Seven pairs in 14 uncorrelated levels, with a repulsion that is offset near the Fermi level

A grain has 14 twofold levels at ε₁, …, ε₁₄ = 0, 0.3, 0.8, 1.3, 1.7, 3.7, 4, 7.3, 9.4, 9.4, 10.4, 12.3, 12.4, 13. With b_i† creating a pair in level i and n_i = b_i†b_i = 0 or 1, H = Σ 2ε_i n_i − Σ G_ij b_i†b_j, where G_ij = 0 if both i and j lie in 5…10, and −0.6 otherwise. Bound the lowest energy E of 14 electrons that are all paired (3,432 states).

Bounds are rounded outwards (lower ones down, upper ones up). Gaps come from the printed numbers.

The best single filling of seven levels gives E ≤ 23.6 + 2.4 = 26. Second-order perturbation theory lowers that by 0.6²/11.4 + 0.6²/12.4 + 0.6²/13.4 + 0.6²/13.4 + … (40 terms) ≈ 0.779, to 25.221, which the bounds below show to be under E. ⟨H⟩ is linear in the positive matrix P_ij = ⟨b_i†b_j⟩ of trace 7, and a single pair's energies are ≥ 0.15, 0.83, 1.78, 2.55, …, so E ≥ 7·0.15 = 1.05. Yang's cap of 7·8/14 = 4 on P's eigenvalues gives E ≥ 4·0.15 + 3·0.83 ≥ 3.09.

Projected BCS gives E ≤ 25.4900 and diagonalization gives E ≤ 25.3625, a gain of 0.6375 on the single filling, and gaps are shares of that. Minimizing ⟨H⟩ under more and more conditions that every state obeys (⪰ 0 marks a Gram matrix) gives lower bounds:
(1) P ⪰ 0, ⟨n_i⟩ ≤ 1 and Σ⟨n_i⟩ = 7 (105 moments, 30 ms): E ≥ 17.1660, gap 1286%. This optimum has |P(5,6)| = 1.00, above √((1 − ⟨n₅⟩)(1 − ⟨n₆⟩)) = √((1 − 1.00)(1 − 1.00)), which (2) forbids.
(2) Holes, ⟨b_i b_j†⟩ ⪰ 0 (105 moments, 40 ms): E ≥ 25.3583, gap 0.66%.
(3) Positive density matrices for all 91 sets of two levels (196 moments, 0.2 s): E ≥ 25.3583, no gain to these digits.
(4) ⟨n_i n_j⟩ ⪰ 0 and Σ_j ⟨n_i n_j⟩ = 7⟨n_i⟩ (196 moments, 0.2 s): E ≥ 25.3583, no gain to these digits.
(5) The 28 matrices ⟨m b_i†b_j + (1 − m) b_j b_i†⟩ ⪰ 0, with m = n_k or 1 − n_k and i, j ≠ k (196 moments, 0.4 s): E ≥ 25.3583, no gain to these digits.
(6) Both halves of (5) separately, with Σ_(k≠i,j) ⟨n_k b_i†b_j⟩ = 6 P_ij for i ≠ j (1,288 moments, 2 s): E ≥ 25.3600, gap 0.39%.
At (5), dropping (2) gives 25.3182, (3) gives 25.3583 and (4) gives 25.3583.

Some of the moments at some of these optima (uncertified), beside the trial states':
optimum | (1) | (2) | (4) | projected BCS | diagonalization
⟨n₁⟩ | 1.00 | 1.00 | 1.00 | 1.00 | 1.00
⟨n₄⟩ | 1.00 | 0.99 | 0.99 | 1.00 | 0.99
⟨n₅⟩ | 1.00 | 1.00 | 1.00 | 1.00 | 1.00
⟨n₆⟩ | 1.00 | 1.00 | 1.00 | 1.00 | 1.00
⟨n₇⟩ | 0.89 | 0.99 | 0.99 | 1.00 | 0.99
⟨n₈⟩ | 0.06 | 0.01 | 0.01 | 0.004 | 0.01
⟨n₉⟩ | 0.03 | 0.004 | 0.004 | 0.002 | 0.004
⟨n₁₀⟩ | 0.03 | 0.004 | 0.004 | 0.002 | 0.004
⟨n₁₁⟩ | 0.00 | 0.01 | 0.01 | 0.004 | 0.01
⟨n₁₄⟩ | 0.00 | 0.003 | 0.003 | 0.003 | 0.003
P(7,1) | −0.83 | 0.0007 | 0.0007 | 0.003 | 0.0007
P(7,6) | 0.94 | 0.01 | 0.01 | 0.002 | 0.005
P(7,8) | 0.22 | 0.03 | 0.03 | −0.02 | 0.02
P(7,9) | 0.15 | 0.01 | 0.01 | −0.02 | 0.01
P(7,14) | 0.00 | −0.03 | −0.03 | −0.02 | −0.03
P's top eigenvalue | 6.07 | 1.03 | 1.03 | 1.04 | 1.03

So E is 25.3600 to 25.3625, with the lower bound from step (6), whose own certificate isn't printed. Other sectors are bounded by separate runs of step (6) and of the trial states. With levels 7 and 8 blocked by single electrons (energy 4 + 7.3) and six pairs in the rest, the total is 28.8274 to 28.8286. Breaking that pair changes the energy by 3.4649 to 3.4686, against 3.3 without interaction. With levels 6 and 8 blocked by single electrons (energy 3.7 + 7.3) and six pairs in the rest, the total is 29.1249 to 29.1262. Breaking that pair changes the energy by 3.7624 to 3.7662, against 3.6 without interaction.